Nucleation of superconductivity in a film in a reversing magnetic field

The linearized Ginzburg–Landau operator H = −∂²/∂x² + (−i∂/∂y − A(x))² acts in the continuum strip, with ∂ψ/∂x = 0 at x = 0 and ∂ψ/∂x = 0 at x = 3. The field B = A′ is 0.5 for 0 < x < 1 and −0.5 for 1 < x < 3, and A(0) = 0. Enclose E, the bottom of the spectrum.

Bounds are rounded outwards (lower ones down, upper ones up), and the least values of G and the parabolas' minima are rounded down. Gaps come from the printed numbers.

Here A = ½x and −½x + 1 in turn. For ψ = e^(iky)f(x), the potential for f is (A − k)², with lowest level E(k).

From above, take f = 1 on 0 < x < 3. It has ∫f′² = 0.
x | ∫f² | ∫Af² | ∫A²f²
0 to 1 | 1 | 1/4 | 1/12
1 to 3 | 2 | 0 | 1/6
The best k is ⟨A⟩ ≈ 0.0833, with energy 0 + 0.0833 − 0.0069, so E ≤ 0.077.

At k = 0.1, for any continuous F, expanding ∫(f′ + Ff)² ≥ 0 bounds E(k) by the least of G = F′ − F² + (A − 0.1)².
x | F | G | least
0 to 0.25 | 0.04x | 0.05 − 0.1x + 0.2484x² | 0.039
0.25 to 0.5 | 0.04x | 0.05 − 0.1x + 0.2484x² | 0.040
0.5 to 0.75 | 0.04x | 0.05 − 0.1x + 0.2484x² | 0.062
0.75 to 1 | 0.06 − 0.04x | −0.0336 − 0.0952x + 0.2484x² | 0.034
1 to 1.25 | 0.06 − 0.04x | 0.7664 − 0.8952x + 0.2484x² | 0.035
1.25 to 1.5 | −0.04 + 0.04x | 0.8484 − 0.8968x + 0.2484x² | 0.062
1.5 to 1.75 | −0.04 + 0.04x | 0.8484 − 0.8968x + 0.2484x² | 0.039
1.75 to 2 | −0.04 + 0.04x | 0.8484 − 0.8968x + 0.2484x² | 0.038
2 to 2.25 | −0.04 + 0.04x | 0.8484 − 0.8968x + 0.2484x² | 0.048
2.25 to 2.5 | 0.05 | 0.8075 − 0.9x + 0.25x² | 0.048
2.5 to 2.75 | 0.25 − 0.08x | 0.6675 − 0.86x + 0.2436x² | 0.040
2.75 to 3 | 0.47 − 0.16x | 0.4291 − 0.7496x + 0.2244x² | 0.064
The boundary terms have the right sign, as F(0) = 0 ≥ 0 and F(3) = −0.01 ≤ 0, so E(0.1) ≥ 0.034, against an uncertified estimate of 0.074.

A ranges from −0.5 to 0.5, and beyond those k the potential only rises. In between, E(k) − k² is a minimum of functions linear in k, so it's concave and lies above its chords. Fine step potentials bound E(k) at each node:
k | E(k) ≥ | parabola below E back to the last node (rounded) | its minimum
−0.5 | 0.364 | – | –
0 | 0.082 | k² − 0.0640k + 0.0820 | 0.082 at 0
0.1 | 0.074 | k² − 0.1800k + 0.0820 | 0.073 at 0.09
0.2 | 0.082 | k² − 0.2200k + 0.0860 | 0.073 at 0.11
0.5 | 0.209 | k² − 0.2767k + 0.0973 | 0.082 at 0.2
The weakest stretch, 0 to 0.1, gives E ≥ 0.073.

Finite elements at k = 0.101 give E ≤ 0.074445. Adding nodes where the bound is weakest, with each E(k) bounded to five places:
nodes | weakest k | lower | gap/max abs(B) | seconds
2 | 0.08 | 0.030 | 0.089 | 0.07
4 | 0.13 | 0.0734 | 0.0021 | 0.1
7 | 0.10 | 0.074422 | 4.6e-5 | 0.2
With 7 nodes, the parabolas stay above the unrounded upper bound outside [0.08, 0.12], so any minimizing k lies there.

At k = 0.101, ⟨x⟩ ≈ 1.43, ⟨(A − k)²⟩ ≈ 0.0722 and E″ ≈ 1.7, and the regions hold 0.3605 and 0.6395 of the state (uncertified).